Heat-bath dynamics of an Ising chain with a three-spin coupling

Each site of an infinite chain has a spin + or −. A configuration's weight has a factor 3/2 for each triple of consecutive spins whose product is +, 2 for each pair of equal neighbours and 1/2 for each + spin. At rate 1 each site is redrawn given all the others. Bound the generator's gap Δ in equilibrium.

All bounds are rounded outwards (lower ones down, upper ones up), and net rates are rounded down. The percentage width comes from the printed bounds, as does the percentage after “at least”, which is rounded down.

Minus the generator is H = Σhᵢ, with projectors hᵢ = 1 − (conditional average over site i). In each context, with a dot for that site, the odds of +:− are
27:4 in ++·++
3:1 in ++·+− −+·++
1:3 in ++·−+ +−·++ −+·−− −−·+−
3:4 in ++·−− −−·++
4:27 in +−·+− −+·−+
1:12 in +−·−+
3:16 in +−·−− −−·−+
4:3 in −+·+−
27:64 in −−·−−

Path coupling gives Δ ≥ κ if a one-site difference between two copies always heals faster, by κ, than it spreads. It spreads to a neighbour at the difference of that neighbour's two flip rates. The worst contexts, one for each net rate:
context | healing rate | spreading rates at offsets −2,−1,1,2 | net
−+++·−+−− | 1 | 5/28, 9/28, 77/124, 240/1729 | −0.260
+++−·+++− | 1 | 5/28, 77/124, 9/28, 5/28 | −65/217
++++·++++ | 1 | 15/124, 77/124, 77/124, 15/124 | −15/31
++++·+++− | 1 | 15/124, 77/124, 77/124, 5/28 | −235/434
−+++·+++− | 1 | 5/28, 77/124, 77/124, 5/28 | −130/217
So it fails.

On 2 free sites (in parentheses) between fixed ones, the slowest blocks of H are
++(++,+−,−+,−−)++ (and 3 more with this spectrum): [[32,−16,−16,0], [−108,201,0,−93], [−108,0,201,−93], [0,−31,−31,62]]/124, eigenvalues 0, 47/124, 201/124, 2
++(++,+−,−+,−−)−+ (and 3 more with this spectrum): [[364,−273,−91,0], [−91,299,0,−208], [−273,0,609,−336], [0,−156,−28,184]]/364, characteristic polynomial x(x − 2)(1456x² − 2912x + 1375), eigenvalues 0, 0.764, 1.24, 2
++(++,+−,−+,−−)−− (and 3 more with this spectrum): [[437,−304,−133,0], [−228,532,0,−304], [−399,0,847,−448], [0,−228,−84,312]]/532, characteristic polynomial x(x − 2)(931x² − 1862x + 850), eigenvalues 0, 0.705, 1.29, 2
−−(++,+−,−+,−−)−−: [[546,−273,−273,0], [−91,347,0,−256], [−91,0,347,−256], [0,−108,−108,216]]/364, eigenvalues 0, 347/364, 381/364, 2

On 3 free sites, the slowest blocks of H are
++(+++,++−,+−+,+−−,−++,−+−,−−+,−−−)++: eigenvalues 0, 0.328, 0.882, 1.45, 1.65, …
++(+++,++−,+−+,+−−,−++,−+−,−−+,−−−)+− (and 1 more with this spectrum): eigenvalues 0, 0.350, 0.914, 1.40, 1.60, …
++(+++,++−,+−+,+−−,−++,−+−,−−+,−−−)−+ (and 1 more with this spectrum): eigenvalues 0, 0.606, 0.951, 1.35, 1.46, …
++(+++,++−,+−+,+−−,−++,−+−,−−+,−−−)−− (and 1 more with this spectrum): eigenvalues 0, 0.545, 0.925, 1.39, 1.51, …
+−(+++,++−,+−+,+−−,−++,−+−,−−+,−−−)+− (and 1 more with this spectrum): eigenvalues 0, 0.612, 0.966, 1.33, 1.44, …
−+(+++,++−,+−+,+−−,−++,−+−,−−+,−−−)+−: eigenvalues 0, 0.376, 0.939, 1.35, 1.55, …
−+(+++,++−,+−+,+−−,−++,−+−,−−+,−−−)−− (and 1 more with this spectrum): eigenvalues 0, 0.552, 0.948, 1.36, 1.48, …

A short certificate, checked exactly, is M = 0.5{h₁,h₂} + 0.5{h₂,h₃} + {h₁,h₃} + ΣᵢΣ_P aᵢ(P) Pᵢ ≥ 0, where h = ΣP, with one projector P for each context:
context | a₁, a₂, a₃ | 1 − Σa
++·++, −+·+− | 0.25, 0.2, 0.24 | 0.31
++·+− | 0.18, 0.34, 0.17 | 0.31
++·−+ | −0.06, 0.89, −0.14 | 0.31
++·−− | 0.5, 0.25, −0.06 | 0.31
+−·++ | −0.15, 0.89, −0.05 | 0.31
+−·+− | −0.33, 1.25, −0.23 | 0.31
+−·−+ | 0.55, −0.4, 0.54 | 0.31
+−·−− | 0.51, −0.2, 0.38 | 0.31
−+·++ | 0.17, 0.35, 0.17 | 0.31
−+·−+ | −0.25, 1.25, −0.31 | 0.31
−+·−− | 0.7, 0, −0.01 | 0.31
−−·++ | −0.1, 0.25, 0.54 | 0.31
−−·+− | −0.05, 0.05, 0.69 | 0.31
−−·−+ | 0.4, −0.2, 0.49 | 0.31
−−·−− | 0.4, 0, 0.29 | 0.31
The anticommutators have total weight 1 at each distance up to 2, as in H², and farther terms commute and have products ≥ 0. So the translates of M add up to at most H² − 0.31H, and Δ ≥ 0.31.

The transfer matrix on ++, +−, −+, −− is [[6,4,0,0], [0,0,2,12], [4,6,0,0], [0,0,3,8]]/4. From 16x⁴ − 56x³ + 36x² − 20x + 25 = 0 its top eigenvalue is 2.780, with left vector (1, 1.050, 1.280, 4.042) and right (1, 1.280, 1.050, 1.010). Unrounded, these give P(+++) = 0.0694, P(++−) = 0.0592, P(+−+) = 0.0255, P(+−−) = 0.147, P(−++) = 0.0592, P(−+−) = 0.114, P(−−+) = 0.147, P(−−−) = 0.378, which add up to 1 before rounding.

Upper bounds. A test function Σₓe^(ikx)uₓ gives Δ ≤ f/S, its Dirichlet form over its variance, per site. Below, [w] is 1 where the string w occurs and 0 elsewhere. For u = [++] at k = 0, f sums probability × rate × |change|² over one direction of each move that contributes: ++(−→+)++ 0.0029958 × 27/31 × 4; ++(−→+)+− 0.0057499 × 3/4 × 4; ++(−→+)−+ 0.014159 × 1/4 × 1; ++(−→+)−− 0.036326 × 3/7 × 1; −+(−→+)++ 0.0057499 × 3/4 × 4; −+(−→+)+− 0.011036 × 4/7 × 4; −+(−→+)−+ 0.027176 × 4/31 × 1; −+(−→+)−− 0.069722 × 1/4 × 1; +−(−→+)++ 0.014159 × 1/4 × 1; +−(−→+)+− 0.027176 × 4/31 × 1; −−(−→+)++ 0.036326 × 3/7 × 1; −−(−→+)+− 0.069722 × 1/4 × 1. S is the Fourier sum of the covariances at all distances, and both come from unrounded values. The best few distinct bounds from each length of string, with k the best multiple of π/2 or π/3 for each u:
u | mean | covariance at distance 0, 1, … | k | S | f | Δ ≤
spin | −0.397 | 0.843, 0.151, 0.0161 | 0 | 1.244 | 0.7284 | 0.586
[++] | 0.129 | 0.112, 0.0529, 0.0209 | 0 | 0.28093 | 0.15025 | 0.535
[−−] | 0.526 | 0.249, 0.102, −0.00408 | 0 | 0.458 | 0.418 | 0.913
[+++] | 0.0694 | 0.0646, 0.0327, 0.0154 | 0 | 0.1791 | 0.1025 | 0.573
[+−−] | 0.147 | 0.126, −0.0217, −0.0217 | π/2 | 0.1703 | 0.1887 | 1.11
[++++] | 0.0375 | 0.0361, 0.0188, 0.00951, 0.00449 | 0 | 0.107 | 0.0692 | 0.647
Optimizing u on 3, 4, 5, 7, 9 sites (4, 8, 16, 64, 256 parameters, 0.5 s) gives Δ ≤ 0.455, 0.4449, 0.4423, 0.4410, 0.4409 at k = 0.

Lower bounds. Let εₘ be the least nonzero level of m consecutive terms with the worst fixed boundary. Terms more than 2 apart commute, so their products are ≥ 0, and ‖h‖ ≤ 1. Squaring the block and adding its translates, as Knabe did, then gives Δ ≥ (mεₘ − 2²)/(m − 2), which no length below makes positive. More flexibly, a semidefinite program makes Σᵢⱼhᵢhⱼ/(m − |i − j|) − γΣhᵢ/m + Y⊗1 − 1⊗Y ≥ 0 on the block, where Y acts on the excited states of m − 1 terms, within each class of strings that they connect. Over all translates Y cancels and only distant products are missing, so H² ≥ γH and Δ ≥ γ.
m | largest matrix | εₘ ≥ | that boundary | unknowns in Y | γ | seconds
3 | 8 | 0.3281 | ++…++ | 96 | 0.322 | 0.1
4 | 16 | 0.3308 | ++…++ | 448 | 0.396 | 0.2
5 | 32 | 0.3433 | ++…++ | 1920 | 0.428 | 2
6 | 64 | 0.3568 | ++…++ | 7936 | 0.4377 | 87
7 | 128 | 0.3688 | ++…++ | – | not run | 0.1
8 | 256 | 0.3783 | ++…++ | – | not run | 0.7

What mattered at m = 5. Each version of that inequality is limited by a worst block state (uncertified), whose products at distance 0, 1, … add up to about the best γ, in units of its energy. With Y = 0 it has 11.0, 25.6, 26.8, 25.6, 11.0% of its energy on successive terms, whereas Y forces equal shares.
version | % of its energy in the leading contexts | products by distance | γ
Y = 0 | ++·++: 36.0, ++·−+: 13.6, +−·++: 13.6, ++·−−: 8.8, the rest: 28.0 | 1.000, −0.834, 0.021, 0.008, 0.001 | 0.196
no products beyond distance 2 | ++·++: 40, ++·−+: 13, +−·++: 13, ++·−−: 7, the rest: 27 | 1.000, −0.727, 0.054 | 0.327
full | ++·++: 19, ++·−−: 12, −−·++: 12, ++·−+: 9, the rest: 48 | 1.000, −0.597, −0.008, 0.023, 0.010 | 0.428

So 0.4377 ≤ Δ ≤ 0.4409, a width of 0.73% of the upper bound. The level ε₈ ≤ 0.3784, with 7, 15, 14, 14, 14, 14, 15, 7% of its energy on successive terms, lies at least 13% below Δ: the ends put it inside the bulk gap.